Rotating before bounding: a cluster–Ising model on a star with three arms

Each site has a spin ½ with Pauli matrices X, Y, Z, and a string is a product of these. Enclose the lowest eigenvalue E₀ of
  (a) H = −X₁Z₂Z₃Z₄ − Z₁X₂ − Z₁X₃ − Z₁X₄ − 3X₁X₂ − 3X₁X₃ − 3X₁X₄
  (b) H = −2X₁Z₂Z₃Z₄ − Z₁X₂ − 2Z₁X₃ − 2Z₁X₄ − 2Y₁Y₂ + 3Y₁Y₃ + 3Y₁Y₄
  (c) H = −X₁Z₂Z₃Z₄ − Z₁X₂ − Z₁X₃ − Z₁X₄ + Z₁Z₂ + Z₁Z₃ + Z₁Z₄

Bounds, including intermediate ones, are rounded outwards (lower ones down, upper ones up). Percentages come from the rounded numbers as printed.

(a) A sum Σ aP of mutually anticommuting strings squares to Σ a², so it is at least −√(Σ a²). Splitting the terms into such groups,
  −3X₁X₂ − Z₁X₂ ≥ −√(9 + 1) = −√10
  −3X₁X₃ − Z₁X₃ ≥ −√(9 + 1) = −√10
  −3X₁X₄ − Z₁X₄ ≥ −√(9 + 1) = −√10
  −X₁Z₂Z₃Z₄ ≥ −1
and E₀ ≥ −1 − 3√10 ≥ −10.4869.

A unitary U = exp(iθG/2) keeps the spectrum but changes this bound, so G and θ can be chosen to improve it. A string P that anticommutes with G becomes U†PU = cP + i·sPG, where c = cos θ and s = sin θ. G = Y₁ with c = 0.96, s = 0.28 sends
  −X₁Z₂Z₃Z₄ → −0.96X₁Z₂Z₃Z₄ + 0.28Z₁Z₂Z₃Z₄, −Z₁X₂ → −0.96Z₁X₂ − 0.28X₁X₂, −Z₁X₃ → −0.96Z₁X₃ − 0.28X₁X₃, −Z₁X₄ → −0.96Z₁X₄ − 0.28X₁X₄, −3X₁X₂ → −2.88X₁X₂ + 0.84Z₁X₂, −3X₁X₃ → −2.88X₁X₃ + 0.84Z₁X₃, −3X₁X₄ → −2.88X₁X₄ + 0.84Z₁X₄
and gives H′ = −0.96X₁Z₂Z₃Z₄ + 0.28Z₁Z₂Z₃Z₄ − 0.12Z₁X₂ − 3.16X₁X₂ − 0.12Z₁X₃ − 3.16X₁X₃ − 0.12Z₁X₄ − 3.16X₁X₄.

Grouping again,
  −3.16X₁X₂ − 0.12Z₁X₂ ≥ −3.163
  −3.16X₁X₃ − 0.12Z₁X₄ ≥ −3.163
  −0.12Z₁X₃ + 0.28Z₁Z₂Z₃Z₄ ≥ −0.305
  −3.16X₁X₄ − 0.96X₁Z₂Z₃Z₄ ≥ −3.303
so E₀ ≥ −9.934.

For an upper bound, use the rotated H and take the state with X₁X₂ = X₁X₃ = X₁X₄ = 1, Z₁Z₂Z₃Z₄ = −1. Only products of the fixed strings have nonzero means, so ⟨X₁Z₂Z₃Z₄⟩ = ⟨Z₁X₂⟩ = ⟨Z₁X₃⟩ = ⟨Z₁X₄⟩ = 0. This gives ⟨H′⟩ = 0.28·(−1) − 3.16 − 3.16 − 3.16 = −9.76.

Hence −9.934 ≤ E₀ ≤ −9.76, a gap of 1.8% of the trial energy's depth below the spectrum's mean (at 0). Numerically (uncertified) E₀ ≈ −9.8489, so the upper bound has 51% of the slack.

(b) Grouping the terms,
  −Z₁X₂ + 3Y₁Y₃ ≥ −√(1 + 9) = −√10
  −2Y₁Y₂ − 2Z₁X₄ ≥ −√(4 + 4) = −2√2
  −2Z₁X₃ + 3Y₁Y₄ ≥ −√(4 + 9) = −√13
  −2X₁Z₂Z₃Z₄ ≥ −2
and E₀ ≥ −2 − 2√2 − √10 − √13 ≥ −11.5963.

G = X₁Y₃X₄ with c = 0.6, s = −0.8 sends
  −Z₁X₂ → −0.6Z₁X₂ − 0.8Y₁X₂Y₃X₄, −2Z₁X₄ → −1.2Z₁X₄ − 1.6Y₁Y₃, −2Y₁Y₂ → −1.2Y₁Y₂ + 1.6Z₁Y₂Y₃X₄, 3Y₁Y₃ → 1.8Y₁Y₃ − 2.4Z₁X₄
and gives H′ = −2X₁Z₂Z₃Z₄ − 0.6Z₁X₂ − 0.8Y₁X₂Y₃X₄ − 2Z₁X₃ − 3.6Z₁X₄ + 0.2Y₁Y₃ − 1.2Y₁Y₂ + 1.6Z₁Y₂Y₃X₄ + 3Y₁Y₄.

Grouping again,
  −0.6Z₁X₂ + 0.2Y₁Y₃ + 1.6Z₁Y₂Y₃X₄ ≥ −1.721
  −1.2Y₁Y₂ − 3.6Z₁X₄ − 0.8Y₁X₂Y₃X₄ ≥ −3.879
  −2Z₁X₃ + 3Y₁Y₄ ≥ −3.606
  −2X₁Z₂Z₃Z₄ ≥ −2
so E₀ ≥ −11.206.

For an upper bound, use the original H and start from the state with Y₁Y₂ = X₁Z₂Z₃Z₄ = 1, Y₁Y₃ = Y₁Y₄ = −1. Apply U in turn for
  G = X₁Y₂X₄, c₁ = 12/13, s₁ = −5/13
  G = X₁Y₂X₃, c₂ = 24/25, s₂ = −7/25
Only products of the fixed strings have nonzero means in the starting state, so ⟨X₁Z₂Z₃Z₄⟩ = 1, ⟨Z₁X₂⟩ = 0, ⟨Z₁X₃⟩ = −c₁s₂ = 84/325, ⟨Z₁X₄⟩ = −s₁c₂ = 24/65, ⟨Y₁Y₂⟩ = c₁c₂ = 288/325, ⟨Y₁Y₃⟩ = −c₁ = −12/13, ⟨Y₁Y₄⟩ = −c₂ = −24/25. This gives ⟨H⟩ = −2 − 2·(84/325) − 2·(24/65) − 2·(288/325) + 3·(−12/13) + 3·(−24/25) = −694/65 ≤ −10.6769.

Hence −11.206 ≤ E₀ ≤ −10.6769, a gap of 5.0% of the trial energy's depth below the spectrum's mean (at 0). Numerically E₀ ≈ −10.6925, so the lower bound has 97% of the slack.

(c) Grouping the terms,
  Z₁Z₂ − X₁Z₂Z₃Z₄ ≥ −√(1 + 1) = −√2
  −Z₁X₃ + Z₁Z₃ ≥ −√(1 + 1) = −√2
  −Z₁X₄ + Z₁Z₄ ≥ −√(1 + 1) = −√2
  −Z₁X₂ ≥ −1
and E₀ ≥ −1 − 3√2 ≥ −5.2427.

G = Y₁Z₂Z₃ with c = 0.6, s = −0.8 sends
  −X₁Z₂Z₃Z₄ → −0.6X₁Z₂Z₃Z₄ − 0.8Z₁Z₄, −Z₁X₄ → −0.6Z₁X₄ + 0.8X₁Z₂Z₃X₄, Z₁Z₂ → 0.6Z₁Z₂ − 0.8X₁Z₃, Z₁Z₃ → 0.6Z₁Z₃ − 0.8X₁Z₂, Z₁Z₄ → 0.6Z₁Z₄ − 0.8X₁Z₂Z₃Z₄
and gives H′ = −1.4X₁Z₂Z₃Z₄ − 0.2Z₁Z₄ − Z₁X₂ − Z₁X₃ − 0.6Z₁X₄ + 0.8X₁Z₂Z₃X₄ + 0.6Z₁Z₂ − 0.8X₁Z₃ + 0.6Z₁Z₃ − 0.8X₁Z₂.

Grouping again,
  −Z₁X₂ + 0.6Z₁Z₂ − 0.8X₁Z₃ ≥ −1.415
  −0.8X₁Z₂ − Z₁X₃ ≥ −1.281
  0.6Z₁Z₃ + 0.8X₁Z₂Z₃X₄ − 1.4X₁Z₂Z₃Z₄ ≥ −1.721
  −0.6Z₁X₄ − 0.2Z₁Z₄ ≥ −0.633
so E₀ ≥ −5.05.

For an upper bound, use the original H and start from the state with Z₁X₂ = Z₁X₃ = Z₁X₄ = X₁Z₂Z₃Z₄ = 1. Apply U in turn for
  G = Y₃, c₁ = 15/17, s₁ = −8/17
  G = Y₄, c₂ = 15/17, s₂ = −8/17
  G = Y₂, c₃ = 15/17, s₃ = −8/17
Then ⟨X₁Z₂Z₃Z₄⟩ = c₁c₂c₃ = 3375/4913, ⟨Z₁X₂⟩ = c₃ = 15/17, ⟨Z₁X₃⟩ = c₁ = 15/17, ⟨Z₁X₄⟩ = c₂ = 15/17, ⟨Z₁Z₂⟩ = s₃ = −8/17, ⟨Z₁Z₃⟩ = s₁ = −8/17, ⟨Z₁Z₄⟩ = s₂ = −8/17. This gives ⟨H⟩ = −3375/4913 − 15/17 − 15/17 − 15/17 − 8/17 − 8/17 − 8/17 ≤ −4.7457.

Hence −5.05 ≤ E₀ ≤ −4.7457, a gap of 6.4% of the trial energy's depth below the spectrum's mean (at 0). Numerically E₀ ≈ −4.7747, so the lower bound has 90% of the slack.